A donor in a flat parabolic dot

The confinement has ω_x = 1 and ω_y = 2. In effective atomic units and without spin, H = ½p² + ½x² + 2y² − 1/r. Enclose E, the lowest level with even parity under x → −x and odd parity under y → −y, in the 2D continuum.

Bounds, including intermediate ones, are rounded outwards (lower ones down, upper ones up). Gaps and percentages come from the printed numbers.

Expanded, H = H₀ − 1/r with H₀ = ½p² + ½x² + 2y². Its normal modes have Ω = 1 along x; Ω = 2 along y, with one quantum of 2 for the odd parity. So its spectrum in the sector starts at E₀ = 3.5.

Dropping the harmonic terms leaves the Coulomb level n = 3/2, so E ≥ −2/9. Giving 0.16p² to the attraction puts its level n = 3/2 at −(2/9)/0.32. Then H₀ − 0.16p² starts at 3.5·√0.68 ≥ 2.886. Together, E ≥ 2.191. From above, the trial function r e^(−λr) with n, abs(m) = 3/2, 1 has ⟨H⟩ = 0.5λ² − (2/3)λ + 8.125/λ², and λ = 2.2 gives E ≤ 2.633.

To prove E ≥ ε, show that H − ε has no negative eigenvalue. For a share t of the kinetic energy, write H − ε = [t(p² + λ²)/2 − 1/r] + W. The bracket is diagonal in the Sturmians, which are Coulomb functions with the common exponent λ and ⟨1/r⟩ = 1. Its entries are tλn − 1, with n = radial nodes + |m| + ½, so only the first few are negative. If W ≥ 0, then W ≥ WP(PWP)⁻¹PW for any projector P (Aronszajn), and with P on a few Sturmians that leaves a finite matrix. For one function φ, with w = ⟨s, Wφ⟩ on each Sturmian s, the determinant changes sign, so that one negative eigenvalue is lifted, if ⟨φ, Wφ⟩ + Σw²/(tλn − 1) < 0. Sturmians left out of a table have w = 0.

Take t = 0.247, λ = 2.5 and ε = 2.265. Then H₀ − 0.1235p² starts at 3.5·√0.753 ≥ 3.0371. That is at least ε + tλ²/2 = 3.036875, so W ≥ 0. For the single Sturmian φ with n, abs(m) = 3/2, 1,
  Wφ = [2.82375/r − 5.39 + ½x² + 2y²]φ.
The table has each operator's element between s and φ at λ = 1. By scaling, w is their sum with the weights −5.39/2.5 = −2.156, 0.5/2.5³ = 0.032 and 2/2.5³ = 0.128, plus 2.82375 for s = φ.
s (n, abs(m)) | overlap | x² | y² | w | tλn − 1 | w²/(tλn − 1)
3/2, 1 | 3/2 | 15/8 | 45/8 | 0.3698 | −0.07375 | −1.854
5/2, 1 | −√3/2 | −15√3/8 | −45√3/8 | 0.5162 | 0.54375 | 0.4900
7/2, 1 | 0 | 15√6/16 | 45√6/16 | 0.9553 | 1.16125 | 0.7859
7/2, 3 | 0 | 21√10/16 | −21√10/16 | −0.3984 | 1.16125 | 0.1367
9/2, 1 | 0 | −3√10/16 | −9√10/16 | −0.2467 | 1.77875 | 0.03422
9/2, 3 | 0 | −3√70/16 | 3√70/16 | 0.1506 | 1.77875 | 0.01275
The last column and ⟨φ, Wφ⟩ = 0.3698 add up to −0.025 < 0. That lifts the bracket's only negative entry, so E ≥ 2.265.

Now P takes all Sturmians with n ≤ N. The upper bound is Rayleigh–Ritz's in the same shells, with its own λ, and both are checked in interval arithmetic.
N | functions | λ | t | lower | upper | gap/binding | seconds, given λ
3/2 | 1 | 2.6 | 0.235 | 2.266 | 2.64 | 0.31 | 0.02
5/2 | 2 | 3.5 | 0.1543 | 2.273 | 2.42 | 0.12 | 0.02
7/2 | 4 | 2.9 | 0.2015 | 2.2797 | 2.314 | 0.028 | 0.02
11/2 | 9 | 2.9 | 0.2012 | 2.28150 | 2.2848 | 0.0027 | 0.02
15/2 | 16 | 4 | 0.1241 | 2.28187 | 2.28240 | 4.4e-4 | 0.02
21/2 | 30 | 5 | 0.08522 | 2.282210 | 2.2822226 | 1.0e-5 | 0.03
29/2 | 56 | 6 | 0.061 | 2.282220940 | 2.282221007 | 5.5e-8 | 0.01
The binding energy obeys 1.217778993 ≤ E₀ − E ≤ 1.217779060, and relative gaps use its lower end. The earlier lower bounds fall short of the best upper one by 206% (free atom), 7.5% (shared kinetic energy) and 1.4% (one-function projection). For a host like ZnSe (mass 0.16, permittivity 9) the energy unit is 53.8 meV, so this level lies about 65.5 meV below E₀.

Keeping only the lowest angular momenta, at N = 15/2 and the same λ, with t searched afresh:
max abs(m) | its weight in ψ at N = 29/2 (uncertified) | lower | upper
1 | 0.9795 | 2.2798 | 2.344
3 | 0.0200 | 2.28184 | 2.2852
5 | 4.7e-4 | 2.28187 | 2.28249

The best Ritz function's moments (uncertified), with the first trial's in brackets, are ⟨1/r⟩ ≈ 1.31 (1.47), ⟨x²⟩ ≈ 0.351 (0.258) and ⟨y²⟩ ≈ 0.646 (0.775).

Varying a factor on the confining frequencies:
factor | E₀ | binding at least | at most
0.3 | 1.05 | 0.7089 | 0.7090
0.7 | 2.45 | 1.0333 | 1.0334
1 | 3.5 | 1.2177 | 1.2178
1.4 | 4.9 | 1.4250 | 1.4251

The sector's lowest level of H + gy² is concave in g, and its slope is the mean ⟨y²⟩. So the chords between lower bounds at ±g and E ≤ 2.282221007 enclose that mean.
g | lower at g | lower at −g | mean ≥ | ≤
0.1 | 2.346125448 | 2.216876583 | 0.639 | 0.654
0.01 | 2.288674524 | 2.275752966 | 0.6453 | 0.6469
0.002 | 2.283512804 | 2.280928499 | 0.64589 | 0.64626